Testing a local energy checked on a grid for a sum of exponentials

(a) A particle in three dimensions has H = −∇² + V with V = −60e^(−r) − 2e^(−3r) (ħ²/2m = 1). E₀ is its lowest energy. The ground state has no node, so work among s states. On u = rψ, with u(0) = 0, H acts as −u″ + Vu. Put z = 1 − e^(−r) ∈ (0, 1), so that z′ = 1 − z and V = −62 + 66z − 6z² + 2z³. Let C be the least value of Hξ/ξ at z = 1/4, 1/2 and 3/4, where ξ > 0 stands for u and has −ξ′/ξ = 7z − 1/z. Prove or refute the claim E₀ ≥ C.
(b) As in (a), with V = −60e^(−r) − 16e^(−3r) (which becomes −76 + 108z − 48z² + 16z³) and −ξ′/ξ = 8 − 3/z.

Bounds are rounded outwards (lower ones down, upper ones up), and in the proof C is rounded towards E₀. Gaps and percentages come from the rounded numbers as printed.

(a) The local energy is −62 + 66z − 6z² + 2z³ + (1/z² − 1/z + 7 − 7z) − (1/z² − 14 + 49z²) = −1/z − 41 + 59z − 55z² + 2z³, with the values
  z = 1/4: −4 − 41 + 59/4 − 55/16 + 1/32 = −1077/32
  z = 1/2: −2 − 41 + 59/2 − 55/4 + 1/4 = −27
  z = 3/4: −4/3 − 41 + 177/4 − 495/16 + 27/32 = −2705/96
so C = −1077/32 < −33.65. But at z = 1/20 it is −20 − 41 + 59/20 − 11/80 + 1/4000 = −232749/4000, which is lower, so Barta's inequality with ξ does not give C.

For real W(r), integrating ‖u′ + Wu‖² by parts gives H = A†A + U, with A = d/dr + W and U = V + W′ − W² (it is enough to treat u that vanish near r = 0). As A†A ≥ 0, E₀ ≥ inf U, and a number lies under U if the difference can be written with no negative term. With W = a/z + bz + kz², U = −(a² + a)/z² + a/z − 2ab + b − 62 + (−2ak − b + 2k + 66)z − (b² + 2k + 6)z² + (2 − 2bk)z³ − k²z⁴, and inf U is largest near a = −0.916, b = 11.1 and k = −6.28. For W = −9/(10z) + 221z/20 − 32z²/5,
  W′ = 9/(10z²) − 9/(10z) + 221/20 − 477z/20 + 64z²/5 and W² = 81/(100z²) − 1989/100 + 288z/25 + 48841z²/400 − 3536z³/25 + 1024z⁴/25
  U = 9/(100z²) − 9/(10z) − 1553/50 + 3063z/100 − 46121z²/400 + 3586z³/25 − 1024z⁴/25
  z²(U + 31) = 9/100 − 9z/10 − 3z²/50 + 3063z³/100 − 46121z⁴/400 + 3586z⁵/25 − 1024z⁶/25 = (z − 1/6)²[(z − 5/12)²[z(7174/75 − 1024z/25) + 57311/3600] + 143021/518400 + 1093z/21600] + 5191/933120 + 247z/12960 ≥ 0
so E₀ ≥ −31. That exceeds C, so the claim is true here.

Upper bound. The mean energy of any trial state is at least E₀. The state u = z e^(−ar) has ⟨zⁿ⁺¹⟩/⟨zⁿ⟩ = (n + 3)/(2a + n + 3), and kinetic energy a(a + 1). So ⟨H⟩ = a(a + 1) − 62 + 198/(2a + 3) − 36/((a + 2)(2a + 3)) + 60/((a + 2)(2a + 3)(2a + 5)), which has a minimum near a = 2.46, and a = 5/2 gives E₀ ≤ 35/4 − 62 + 99/4 − 1 + 1/6 = −88/3 < −29.33.

A more flexible state does better. Take u = (1 + 8z)φ with φ = z e^(−4r), so that u′/φ = 1/z + 11 − 48z. Averaging over the normalized φ², ⟨zⁿ⁺¹⟩/⟨zⁿ⟩ = (n + 3)/(n + 11), so ⟨1/z²⟩ = 45, ⟨1/z⟩ = 5, ⟨z⟩ = 3/11, ⟨z²⟩ = 1/11, ⟨z³⟩ = 5/143, ⟨z⁴⟩ = 15/1001 and ⟨z⁵⟩ = 1/143. Then
  norm = ⟨1 + 16z + 64z²⟩ = 1 + 48/11 + 64/11 = 123/11
  kinetic = ⟨1/z² + 22/z + 25 − 1056z + 2304z²⟩ = 45 + 110 + 25 − 288 + 2304/11 = 1116/11
  potential = ⟨−62 − 926z − 2918z² + 4130z³ − 352z⁴ + 128z⁵⟩ = −62 − 2778/11 − 2918/11 + 20650/143 − 480/91 + 128/143 = −33864/77
and E₀ ≤ (1116/11 − 33864/77)/(123/11) = −8684/287 < −30.25.

So −31.00 ≤ E₀ ≤ −30.25, a gap of 2.5% of the binding energy. Numerically (uncertified) E₀ ≈ −30.347. On the same scale the lower bound misses it by 2.2%, and the upper bounds −29.33 and −30.25 by 3.4% and 0.32%. C ≈ −33.656 lies below the numerical E₀ by 11% of that scale.

(b) The local energy is −76 + 108z − 48z² + 16z³ + (3/z² − 3/z) − (9/z² − 48/z + 64) = −6/z² + 45/z − 140 + 108z − 48z² + 16z³, with the values
  z = 1/4: −96 + 180 − 140 + 27 − 3 + 1/4 = −127/4
  z = 1/2: −24 + 90 − 140 + 54 − 12 + 2 = −30
  z = 3/4: −32/3 + 60 − 140 + 81 − 27 + 27/4 = −359/12
so C = −127/4 > −31.8. But at z = 1/6 it is −216 + 270 − 140 + 18 − 4/3 + 2/27 = −1870/27, which is lower, so Barta's inequality with ξ does not give C.

The state u = z e^(−ar) has ⟨zⁿ⁺¹⟩/⟨zⁿ⟩ = (n + 3)/(2a + n + 3), and kinetic energy a(a + 1). So ⟨H⟩ = a(a + 1) − 76 + 324/(2a + 3) − 288/((a + 2)(2a + 3)) + 480/((a + 2)(2a + 3)(2a + 5)), which has a minimum near a = 2.75, and a = 3 gives E₀ ≤ 12 − 76 + 36 − 32/5 + 32/33 = −5516/165 < −33.4. That is less than C, so the claim is false.

A valid lower bound. With W = a/z + b, U = −(a² + a)/z² + (a − 2ab)/z − b² − 76 + 108z − 48z² + 16z³, and inf U is largest near a = −1.00 and b = 3.67. For W = 4 − 1/z,
  W′ = 1/z² − 1/z and W² = 1/z² − 8/z + 16
  U = 7/z − 92 + 108z − 48z² + 16z³
  z(U + 161/4) = 7 − 207z/4 + 108z² − 48z³ + 16z⁴ = 16(z² − 3z/2 + 3/8)² + 60(z − 9/32)² + 1/256 ≥ 0
so E₀ ≥ −161/4 > −40.3.

So −40.3 ≤ E₀ ≤ −33.4, a gap of 20% of the binding energy. Numerically (uncertified) E₀ ≈ −34.66. On the same scale the lower bound misses it by 16%, and the upper by 3.6%. C = −31.75 lies above the numerical E₀ by 8.4% of that scale.